Moment hierarchy for the spin-1/2 XY model in a field on a 2/5-depleted square lattice, J = (1, 1, 1, 1), h = 0.5

Spins 1/2 with Pauli matrices X, Y, Z sit on an infinite square lattice with 2/5 of its sites removed. Its 2D cell has six sites (A1, A2, B1, B2, C, D), and C(1,−1) is C shifted by (1,−1) cells. Each cell's seven bonds form four symmetry classes:
class 1, J₁ = 1: A1–A2 (making dimers)
class 2, J₂ = 1: A1–B1, A2–B2 (making dimers)
class 3, J₃ = 1: B1–C, B2–C(1,−1) (making three-site paths)
class 4, J₄ = 1: A1–D(−1,0), A2–D (making three-site paths)
H = Σ J (XᵢXⱼ + YᵢYⱼ) − h Σ Zᵢ counts each bond once, with h = 0.5. Bound the ground-state energy per site, e.

Bounds and proved ranges are rounded outwards (lower ends down, upper ends up). Gaps and percentages come from the printed numbers.

Let t₁, t₂, t₃, t₄ be the means of ⟨XX + YY⟩ over each class and m(A), m(B), m(C), m(D) those of ⟨Z⟩ over each letter's sites. Then e = (1/6)t₁ + (1/3)t₂ + (1/3)t₃ + (1/3)t₄ − (1/6)m(A) − (1/6)m(B) − (1/12)m(C) − (1/12)m(D). Averaged over spin rotations about z, a bond has ⟨XX⟩ = ⟨YY⟩ = t/2. Squares give a first bound. Products are symmetrized, so that anticommuting strings cancel, and a string outside H is bounded by ±1.
Call A1 site 0 and A2, B1, D(−1,0) sites 1 to 3, with T₁ = X₀X₁+Y₀Y₁, T₂ = X₀X₂+Y₀Y₂, T₃ = X₀X₃+Y₀Y₃ and T₄ = Z₀. For V = 4.7 + 0.8 T₁ + T₂ + T₃ − 0.8 T₄,
  0 ≤ V² = 22.09 + 7.52 T₁ + 9.4 T₂ + 9.4 T₃ − 7.52 T₄ + 0.64 T₁² + 1.6 T₁T₂ + 1.6 T₁T₃ − 1.28 T₁T₄ + T₂² + 2T₂T₃ − 1.6 T₂T₄ + T₃² − 1.6 T₃T₄ + 0.64 T₄².
On average T₁ = t₁, T₂ = t₂, T₃ = t₄, T₄ = m(A), T₁² ≤ 4, T₁T₂ ≤ 2, T₁T₃ ≤ 2, T₁T₄ = 0, T₂² ≤ 4, T₂T₃ ≤ 2, T₂T₄ = 0, T₃² ≤ 4, T₃T₄ = 0 and T₄² = 1, so 7.52 t₁ + 9.4 t₂ + 9.4 t₄ − 7.52 m(A) ≥ −43.69.
Call B1 site 0 and A1, C sites 1 to 2, with T₁ = X₀X₁+Y₀Y₁, T₂ = X₀X₂+Y₀Y₂ and T₃ = Z₀. For V = −3.2 − 0.8 T₁ − 0.9 T₂ + T₃,
  0 ≤ V² = 10.24 + 5.12 T₁ + 5.76 T₂ − 6.4 T₃ + 0.64 T₁² + 1.44 T₁T₂ − 1.6 T₁T₃ + 0.81 T₂² − 1.8 T₂T₃ + T₃².
On average T₁ = t₂, T₂ = t₃, T₃ = m(B), T₁² ≤ 4, T₁T₂ ≤ 2, T₁T₃ = 0, T₂² ≤ 4, T₂T₃ = 0 and T₃² = 1, so 5.12 t₂ + 5.76 t₃ − 6.4 m(B) ≥ −19.92.
Call C site 0 and B1, B2(−1,1) sites 1 to 2, with T₁ = X₀X₁+X₀X₂+Y₀Y₁+Y₀Y₂ and T₂ = Z₀. For V = 3.6 + T₁ − 0.9 T₂,
  0 ≤ V² = 12.96 + 7.2 T₁ − 6.48 T₂ + T₁² − 1.8 T₁T₂ + 0.81 T₂².
On average T₁ = 2t₃, T₂ = m(C), T₁² ≤ 12, T₁T₂ = 0 and T₂² = 1, so 14.4 t₃ − 6.48 m(C) ≥ −25.77.
Call D site 0 and A2, A1(1,0) sites 1 to 2, with T₁ = X₀X₁+X₀X₂+Y₀Y₁+Y₀Y₂ and T₂ = Z₀. For V = −3 − 0.8 T₁ + T₂,
  0 ≤ V² = 9 + 4.8 T₁ − 6T₂ + 0.64 T₁² − 1.6 T₁T₂ + T₂².
On average T₁ = 2t₄, T₂ = m(D), T₁² ≤ 12, T₁T₂ = 0 and T₂² = 1, so 9.6 t₄ − 6m(D) ≥ −17.68.
Multiplying by 0.02145, 0.02572, 0.01286 and 0.01372 and adding gives e ≥ −2.02347 + R, with the remainder R = 0.00537 t₁ + 0.00002 t₂ + 0.000003 t₃ − 0.000009 t₄ − 0.00537 m(A) − 0.00206 m(B) − 0.0000006 m(C) − 0.00102 m(D) (rounded away from zero). Since t₁ ≥ −2, t₂ ≥ −2, t₃ ≥ −2, t₄ ≤ 2, m(A) ≤ 1, m(B) ≤ 1, m(C) ≤ 1 and m(D) ≤ 1, R ≥ −0.01926. So e ≥ −2.0428.

Any state bounds e from above. These repeat a unit along the given cell vectors, perhaps with commuting or disjoint gates on top, so that interval arithmetic can evaluate them on the infinite lattice.
optimized unit | repeated by | e ≤
twelve unentangled spins | (2,0) (0,1) | −1.2221
twelve spins with 14 commuting gates exp(−iθSᶻSᶻ), one a bond, in local axes | (2,0) (0,1) | −1.3929
one 16-site and one 8-site cluster | (2,1) (2,−1) | −1.3917
one 16-site and one 8-site cluster joined by four 4-site gates | (4,0) (0,1) | −1.4278

The matrix ⟨P†Q⟩ over any list of operators is positive semidefinite in every state. A ground state averaged over symmetries keeps its energy, so entries can be equated under translations and 2 point operations, and many vanish or coincide by spin symmetries and time reversal. Optimizing over the remaining entries, or moments, is a semidefinite program, whose dual certificate is verified in interval arithmetic. Lists are centred on A1, B1, C and D, with 1 included, and reach is the sum of an operator's sites' distances from the centre, in bonds. For example, with A1, A2, B1, D(−1,0) as sites 0 to 3, the matrix's real part includes
P \ Q | X₀ | X₁ | X₂ | iZ₀Y₂ | iZ₀Y₃
X₀ | 1 | (1/2)t₁ | (1/2)t₂ | (1/2)t₂ | (1/2)t₄
X₁ | (1/2)t₁ | 1 | ⟨X₁X₂⟩ | 0 | 0
X₂ | (1/2)t₂ | ⟨X₁X₂⟩ | 1 | −⟨Z₀Z₂⟩ | 0
iZ₀Y₂ | (1/2)t₂ | 0 | −⟨Z₀Z₂⟩ | 1 | ⟨Y₂Y₃⟩
iZ₀Y₃ | (1/2)t₄ | 0 | 0 | ⟨Y₂Y₃⟩ | 1

rung | operators added (how many at each centre) | moments | e ≥ | relative gap to −1.4278 | seconds
1 | X, Y, Z to reach 1 (12+9+9+9); H's own bond strings to reach 1 (6+4+4+4) | 34 | −1.6932 | 19% | <0.1
2 | X, Y, Z to reach 3 (39+30+27+39); H's own bond strings to reach 3 (14+10+8+12) | 237 | −1.6932 | 19% | <0.1
3 | other Pauli strings on bonds to reach 3 (49+35+28+42) | 587 | −1.5167 | 6.2% | 0.3
4 | products of spins two steps apart to reach 2 (63+36+27+45) | 1080 | −1.5002 | 5.1% | 0.8
5 | three-spin products to reach 2 (81+27+27+27) | 1259 | −1.4948 | 4.7% | 1
6 | X, Y, Z to reach 4 (60+48+45+57); other Pauli strings on bonds to reach 5 (84+63+56+84); products of spins two steps apart to reach 4 (117+81+63+117) | 4428 | −1.4761 | 3.4% | 21
Three-spin products live on connected triples.

Starting from rung 5's −1.4948, each group of operators is either dropped or extended by one shell, and the extensions' gains were used to choose rung 6:
operators | e ≥ if dropped | next reach (how many) | moments | e ≥ if extended
X, Y, Z | −1.5203 | 4 (60+48+45+57) | 2030 | −1.4856
H's own bond strings | −1.4952 | 5 (24+18+16+24) | 1633 | −1.4945
other Pauli strings on bonds | −1.5090 | 5 (84+63+56+84) | 2272 | −1.4841
products of spins two steps apart | −1.5010 | 4 (117+81+63+117) | 2464 | −1.4856
three-spin products | −1.5002 | 3 (189+108+81+135) | 1850 | −1.4903
Dropping X, Y, Z costs most, 0.0255 or 38% of that rung's gap. Of the extensions that were run, that of other Pauli strings on bonds gains most, 0.0107 or 16% of that rung's gap.

Rung 6 raises the −2.0428 worked out above to −1.4761, with a separate certificate that isn't printed. So −1.4761 ≤ e ≤ −1.4278, which is 0.2057 to 0.2540 below the unentangled state's −1.2221. Diagonalizing 12 sites with periods (2,0) (0,1) gives an uncertified −1.4709. Minimizing and maximizing a mean under rung 5 and e ≤ −1.4278 bounds it too.
symmetry-averaged mean | rung 6, uncertified | best trial state | proved range
t₁ | −1.061 | −1.055 | −1.534 to −0.366
t₂ | −1.150 | −1.113 | −1.548 to −0.664
t₃ | −1.302 | −1.262 | not run
t₄ | −1.215 | −1.142 | not run
m(A) | 0.099 | 0.112 | not run
m(B) | 0.203 | 0.194 | not run
m(C) | 0.113 | 0.132 | not run
m(D) | 0.206 | 0.210 | −0.417 to 0.750
XX on A1–D (2 steps) | 0.404 | not run | 0.060 to 0.614
XX on A1–B2 (2 steps) | 0.384 | not run | 0.051 to 0.595
XX on A1–A1(1,0) (3 steps) | −0.384 | not run | −0.664 to 0.201
XX on A1–B2(−1,0) (3 steps) | −0.366 | not run | not run
XX on A1–B1(1,0) (4 steps) | 0.358 | not run | not run

At other values of h, rung 5 and a state with commuting gates, its repeating unit and angles chosen afresh for each row, give these bounds, beside some of the rung's uncertified means:
h | e ≥ | e ≤ | relative gap | m(A) | m(B) | m(C) | m(D) | XX on A1–D
0.1 | −1.4592 | −1.3564 | 7.6% | 0.02 | 0.04 | 0.02 | 0.04 | 0.43
0.3 | −1.4709 | −1.3685 | 7.5% | 0.05 | 0.12 | 0.06 | 0.12 | 0.42
0.7 | −1.5309 | −1.4302 | 7.0% | 0.14 | 0.26 | 0.18 | 0.28 | 0.42
0.9 | −1.5791 | −1.4811 | 6.6% | 0.19 | 0.32 | 0.25 | 0.36 | 0.41
1.3 | −1.7140 | −1.6277 | 5.3% | 0.30 | 0.45 | 0.42 | 0.51 | 0.39